How much charge puts PO²²⁺'s 2pπ level at −50?

An electron in ℝ³ has H = −½Δ − λ(15/r_A + 8/r_B) in atomic units, with A and B fixed 0.15 apart. 2pπ is the lowest level with axial angular momentum 1. We enclose the coupling λ at which its energy is −50.

Bounds are rounded outwards (lower ones down, upper ones up), and the denominator ⟨P·WP⟩ is rounded down. Gaps come from the printed bounds.

Put ξ = (r_A+r_B)/0.15, η = (r_B−r_A)/0.15 and ψ = (x+iy)e^(−0.75ξ)P(ξ,η), with AB along z. Times 2r_Ar_B, the equation becomes LP = λWP, with W = 3.45ξ + 1.05η ≥ 2.4 and
LP = −(ξ²−1)(P_ξξ − 1.5P_ξ) − 4ξ(P_ξ − 0.75P) − (1−η²)(P_ηη − 0.5625P) + 4ηP_η.
L is symmetric for the weight [(ξ²−1)(1−η²)]e^(−1.5ξ), under which ξ and η are independent, with ⟨ξ⟩ = 13/5, ⟨ξ²⟩ = 119/15, ⟨ξ³⟩ = 1277/45, ⟨ξ⁴⟩ = 5309/45, ⟨η²⟩ = 1/5, ⟨η⁴⟩ = 3/35, ⟨η⁶⟩ = 1/21 and ⟨η⁸⟩ = 1/33.

λ is the lowest eigenvalue of this problem, and Temple's bound needs a floor ρ under the second. The values of 1/λ are the eigenvalues of the attraction relative to −½Δ + 50. For one charge Z they are (1/10)Z times 1/2 (once), 1/3, 1/4, …, from hydrogen's levels at m = 1. By Weyl's inequality, the sum's second is at most A's second plus B's first. So 1/λ₂ ≤ (3/2)(1/3) + (4/5)(1/2), and ρ = 10/9 will do. Adding the two top ones already gives λ ≥ 20/23.

L acts as
L(1) = 0.5625 + 3ξ − 0.5625η²,
L(η) = 4.5625η + 3ξη − 0.5625η³,
L(η²) = −2 + 10.5625η² + 3ξη² − 0.5625η⁴,
L(ξ) = −1.5 − 3.4375ξ + 4.5ξ² − 0.5625ξη²,
so P = 35 + ξ + 9η + 3η² has LP = 12.1875 + 101.5625ξ + 41.0625η + 4.5ξ² + 27ξη + 12η² + 8.4375ξη² − 5.0625η³ − 1.6875η⁴ and WP = 120.75ξ + 36.75η + 3.45ξ² + 32.1ξη + 9.45η² + 10.35ξη² + 3.15η³.
Then ⟨P·LP⟩/⟨P·WP⟩ ≈ 12527.14/13710.85, the mean, is between 0.91366 and 0.91367, so λ ≤ 0.91367. The residual f = LP − 0.91WP is
12.1875 − 8.32ξ + 7.62η + 1.3605ξ² − 2.211ξη + 3.4005η² − 0.981ξη² − 7.929η³ − 1.6875η⁴.
Averaged over η, f² is about 166.37 − 220.64ξ + 108.17ξ² − 23.173ξ³ + 1.8510ξ⁴, and its exact coefficients give ⟨f²⟩ ≤ 11.7. The variance is at most ⟨f²/W⟩/⟨P·WP⟩, and W ≥ 2.4 puts that under 11.7/(2.4×13710.85) ≤ 0.000356. Temple's bound, mean − variance/(ρ − mean), is λ ≥ 0.91366 − 0.000356/(10/9 − 0.91367) ≥ 0.9118.

Goerisch's device recovers what W ≥ 2.4 wastes: for any polynomial w, ⟨f²/W⟩ ≤ 2⟨fw⟩ − ⟨Ww²⟩ + ⟨(f−Ww)²⟩/2.4. From 4.88 at w = 0, the best w of degrees (0,1) in ξ and η gives 3.74 (λ ≥ 0.91227), (1,2) gives 2.79 (λ ≥ 0.91262), (1,4) gives 2.60 (λ ≥ 0.91269), (2,6) gives 1.50 (λ ≥ 0.91310) and (4,8) gives 1.13 (λ ≥ 0.91324).

At w = 0, dropping any term but the 35 from 35 + ξ + 9η + 3η² leaves [0.871, 0.919] without 9η, [0.9058, 0.9140] without 3η² and [0.9083, 0.9142] without ξ.

Lehmann's method maximizes Temple's bound over all P of given degrees in ξ and η, still with ρ = 10/9. The small w has the same degrees as P, and the large w, which the gap refers to, one more in ξ and two more in η. Each row raises whichever degree turns out to help more.
degrees | λ ≥ (small w) | λ ≥ (large w) | λ ≤ | gap/λ | time
(0,0) | 0.865 | 0.900 | 0.920 | 2.2% | 2 ms
(0,1) | 0.9028 | 0.9098 | 0.9145 | 0.51% | 3 ms
(0,2) | 0.9087 | 0.9117 | 0.9142 | 0.27% | 4 ms
(1,2) | 0.91277 | 0.91321 | 0.91365 | 0.048% | 10 ms
(2,2) | 0.91332 | 0.91348 | 0.91361 | 0.014% | 20 ms
(3,2) | 0.913447 | 0.913540 | 0.913599 | 0.0065% | 40 ms
(3,3) | 0.913550 | 0.913571 | 0.913596 | 0.0027% | 0.1 s
(4,3) | 0.9135804 | 0.9135870 | 0.9135949 | 0.00086% | 0.1 s
(5,3) | 0.9135887 | 0.9135917 | 0.9135947 | 0.00033% | 0.2 s

By scaling, charges 15 and 8 at the distance 0.15λ have the energy (−50)/λ². By the virial theorem, distance times energy falls as they part, so PO²²⁺ at 0.15 has 2pπ below (−50)/0.913595 ≤ −54.72.